The vorticity at which a superconducting disc nucleates in a non-uniform field

The linearized Ginzburg–Landau operator H = (−i∇ − A)² + 4r² acts on the continuum disc r < 1, with ∂ψ/∂r = −2ψ at r = 1. The field is B = 2 − 8r², so A_φ = r − 2r³. Which angular factor e^(imφ) has the lowest level E, and what is E?

Bounds are rounded outwards (lower ones down, upper ones up). Gaps come from the printed numbers.

The enclosed flux is Φ = r² − 2r⁴ quanta, and sector m has the potential (m − Φ)²/r² + 4r². Since −1 ≤ Φ ≤ 0.125, any m < −1 or m > 1 has a higher potential everywhere than the nearer of those two, and can't be lowest. Put x = r² and write the radial function as r^|m| f(x). For f > 0 obeying the boundary conditions, a sector's lowest level lies within the range of Hf/f (Barta). When its numerator and denominator are expanded in x^j(1 − x)^(n − j), with n the larger degree, Hf/f is a weighted mean of the ratios of their coefficients. Numerical solutions suggest separating the sectors at 7.

m = 0: Hf = −4x f″ − 4f′ + (5x − 4x² + 4x³)f, with f′(1) = −f(1).
  f = 3 − 3x + x², f′ = −3 + 2x,
  Hf/f = (12 − x − 27x² + 29x³ − 16x⁴ + 4x⁵)/(3 − 3x + x²).
The ratios are 12/3 ≈ 4.00, 59/12 ≈ 4.92, 89/19 ≈ 4.68, 62/15 ≈ 4.13, 17/6 ≈ 2.83, 1/1 ≈ 1.00, all below 7.

m = −1: Hf = −4x f″ − 8f′ + (2 + x − 4x² + 4x³)f, with f′(1) = −(3/2)f(1).
  f = 6 − 5x + x², f′ = −5 + 2x,
  Hf/f = (52 − 28x − 27x² + 45x³ − 24x⁴ + 4x⁵)/(6 − 5x + x²).
The ratios are 52/6 ≈ 8.67, 232/25 ≈ 9.28, 381/41 ≈ 9.29, 316/33 ≈ 9.58, 133/13 ≈ 10.23, 22/2 ≈ 11.00, all above 7.

m = 1: Hf = −4x f″ − 8f′ − (2 − 9x + 4x² − 4x³)f, with f′(1) = −(3/2)f(1).
  f = 8 − 10x + 5x² − x³, f′ = −10 + 10x − 3x²,
  Hf/f = (64 − 28x − 84x² + 119x³ − 69x⁴ + 24x⁵ − 4x⁶)/(8 − 10x + 5x² − x³).
The ratios are 64/8 ≈ 8.00, 356/38 ≈ 9.37, 736/75 ≈ 9.81, 783/79 ≈ 9.91, 464/47 ≈ 9.87, 151/15 ≈ 10.07, 22/2 ≈ 11.00, all above 7.

So the ground state has m = 0. Polynomials fitted to flatten Hf/f about the numerical energies, checked exactly, for it and for m = −1, which lies about 5.53 higher:
degree | E ≥ | E ≤ | m = −1 level ≥ | ≤ | E's gap/splitting | seconds
3 | 3.88 | 4.21 | 9.52 | 9.70 | 0.060 | 0.01
4 | 4.052 | 4.118 | 9.588 | 9.657 | 0.012 | 0.01
6 | 4.09043 | 4.09120 | 9.62363 | 9.62389 | 1.4e-4 | 0.02
8 | 4.090827 | 4.090840 | 9.6237574 | 9.6237669 | 2.4e-6 | 0.03

The candidate sectors' lowest levels are about 9.624 (m = −1), 4.091 (m = 0) and 9.645 (m = 1).

The lowest sector as B is scaled:
factor | m | lower | upper
0.3 | 0 | 4.0082 | 4.0083
0.55 | 0 | 4.0275 | 4.0276
0.85 | 0 | 4.0657 | 4.0658
1 | 0 | 4.0908 | 4.0909
1.1 | 0 | 4.1097 | 4.1098